When does a Dirac level dive? Critical couplings of a Gaussian charge

In the continuum in three dimensions (ħ = c = 1, unit mass), the radial Dirac equations are G′ + κG/r = (1 + E − V)F and F′ − κF/r = (1 − E + V)G. Here V = −ζf, with f = erf(1.6r)/r. For κ = −1, 1 and −2, bound the ζ at which the lowest level reaches the lower continuum, E = −1. Errors are relative to that ζ.

Bounds are rounded outwards (lower ones down, upper ones up). Errors come from the printed numbers.

At E = −1, eliminating F leaves the form ∫[(G′ + κG/r)²/(ζf) + (2 − ζf)G²] dr, which is positive until the level dives. Completing the square with any y(r) gives ζ ≥ inf L, where L = (2 + y′ − 2κy/r)/((1 + y²)f). Setting the form to zero for a trial G, with averages in G², gives ζ ≤ (1 + √(1 + PK))/P, with P = ⟨f⟩ and K = ⟨(G′/G + κ/r)²/f⟩. From a simple start, and with coefficients from convex optimization, each step adds the term that does best and can be rounded and proved in interval arithmetic, with near ties going to the shorter formula. A few of the others, picked by rank, are compared with it, using unrounded and uncertified optima. The tables give L at a few radii, the lower bound's error, and the time to round and prove it. Errors are measured from the middle of a validated node count's interval.

Take κ = −1.
1. With y = 0.6, L = (2 + 1.2/r)/(1.36f) ≥ 2.13, tightest at r ≈ 0.61.
2. Adding r/√(4 + r²) removes 96% of the error. That gain would be 94% as large with e^(−0.5r) and 40% with r/(1 + r²). The constant drops out. With y = 1.88r/√(4 + r²), y′ + 2y/r = 3.76(6 + r²)/(4 + r²)^(3/2) and L ≥ 2.6, tightest at r ≈ 0.71.
3. Adding r/√(0.25 + r²) removes 75% of the error. That gain would be 88% as large with r/(0.25 + r²) and 4.1% with r/(0.02 + r). With y = 1.963r/√(4 + r²) − 0.0375r/√(0.25 + r²), y′ + 2y/r = 3.926(6 + r²)/(4 + r²)^(3/2) − 0.075(3 + 8r²)/(1 + 4r²)^(3/2) and L ≥ 2.6139, tightest at r ≈ 0, 0.67 and 1.8.
4. Adding r e^(−r) removes 29% of the error. That gain would be 63% as large with r/(1 + r) and 41% with r/(0.02 + r). With y = 1.98r/√(4 + r²) − 0.082r/√(0.25 + r²) + 0.09r e^(−r), y′ + 2y/r = 3.96(6 + r²)/(4 + r²)^(3/2) − 0.164(3 + 8r²)/(1 + 4r²)^(3/2) + 0.09(3 − r)e^(−r) and L ≥ 2.6152, tightest at r ≈ 0.17, 0.73 and 1.7.
A node count gives 2.61841 < ζ < 2.61842.
step | L(0.1) | L(0.36) | L(0.67) | L(1.1) | L(2) | error | time
1 | 5.75 | 2.41 | 2.15 | 2.53 | 3.82 | 19% | 10 ms
2 | 2.666 | 2.631 | 2.601 | 2.619 | 2.647 | 0.70% | 40 ms
3 | 2.6155 | 2.6193 | 2.6139 | 2.6239 | 2.6159 | 0.17% | 0.1 s
4 | 2.6171 | 2.6191 | 2.6155 | 2.6208 | 2.6207 | 0.12% | 0.2 s
G = r e^(−1.9r) has P ≈ 1.22713 and K = ⟨1.9²/f⟩ ≈ 3.29441, so ζ ≤ 2.645 (1.0%). G = r^(3/2) e^(−2.7r) has P ≈ 1.25619 and K = ⟨(0.5/r − 2.7)²/f⟩ ≈ 3.46463, so ζ ≤ 2.638 (0.75%).

Take κ = 1.
1. With y = −0.6, L = (2 + 1.2/r)/(1.36f) ≥ 2.13, tightest at r ≈ 0.61.
2. Adding 1/√r removes 96% of the error. That gain would be 97% as large with 1/(0.2 + r). With y = 1.6 − 1.706/√r, y′ − 2y/r = −3.2/r + 4.265/r^(3/2) and L ≥ 3.103, tightest at r ≈ 0.41 and 1.1.
3. Adding r/(0.04 + r²) removes 68% of the error. That gain would be 94% as large with e^(−2r). With y = 1.96 − 2.4/√r + 0.351r/(0.04 + r²), y′ − 2y/r = −3.92/r + 6/r^(3/2) − 8.775(1 + 75r²)/(1 + 25r²)² and L ≥ 3.128, tightest at r ≈ 0.13, 0.51 and 1.3.
A node count gives 3.13996 < ζ < 3.13997.
step | L(0.1) | L(0.37) | L(0.68) | L(1.1) | L(2) | error | time
1 | 5.75 | 2.39 | 2.15 | 2.53 | 3.82 | 32% | 9 ms
2 | 3.804 | 3.108 | 3.118 | 3.104 | 3.304 | 1.2% | 70 ms
3 | 3.154 | 3.139 | 3.134 | 3.133 | 3.195 | 0.38% | 0.1 s
G = r² e^(−2.5r) has P ≈ 1.04774 and K = ⟨(3/r − 2.5)²/f⟩ ≈ 4.12549, so ζ ≤ 3.157 (0.54%). G = r⁴ e^(−9.1√r) has P ≈ 1.03336 and K = ⟨(5/r − 4.55/√r)²/f⟩ ≈ 3.93849, so ζ ≤ 3.1467 (0.21%).

Take κ = −2.
1. With y = 0.7, L = (2 + 2.8/r)/(1.49f) ≥ 3.17, tightest at r ≈ 0.75.
2. Adding r/√(4 + r²) removes 97% of the error. That gain would be 94% as large with e^(−0.5r). The constant drops out. With y = 1.877r/√(4 + r²), y′ + 4y/r = 7.508(5 + r²)/(4 + r²)^(3/2) and L ≥ 3.61, tightest at r ≈ 0.73 and 2.0.
A node count gives 3.62359 < ζ < 3.62360.
step | L(0.3) | L(0.51) | L(0.81) | L(1.3) | L(2) | error | time
1 | 4.54 | 3.41 | 3.18 | 3.64 | 4.56 | 13% | 10 ms
2 | 3.666 | 3.626 | 3.612 | 3.633 | 3.611 | 0.38% | 40 ms
G = r² e^(−2.7r) has P ≈ 1.10098 and K = ⟨2.7²/f⟩ ≈ 7.30572, so ζ ≤ 3.640 (0.45%). G = r⁴ e^(−9.6√r) has P ≈ 1.10680 and K = ⟨(2/r − 4.8/√r)²/f⟩ ≈ 7.33282, so ζ ≤ 3.6315 (0.22%).

The local and trial bounds alone prove that κ = −1 dives before κ = 1, and prove that κ = 1 dives before κ = −2.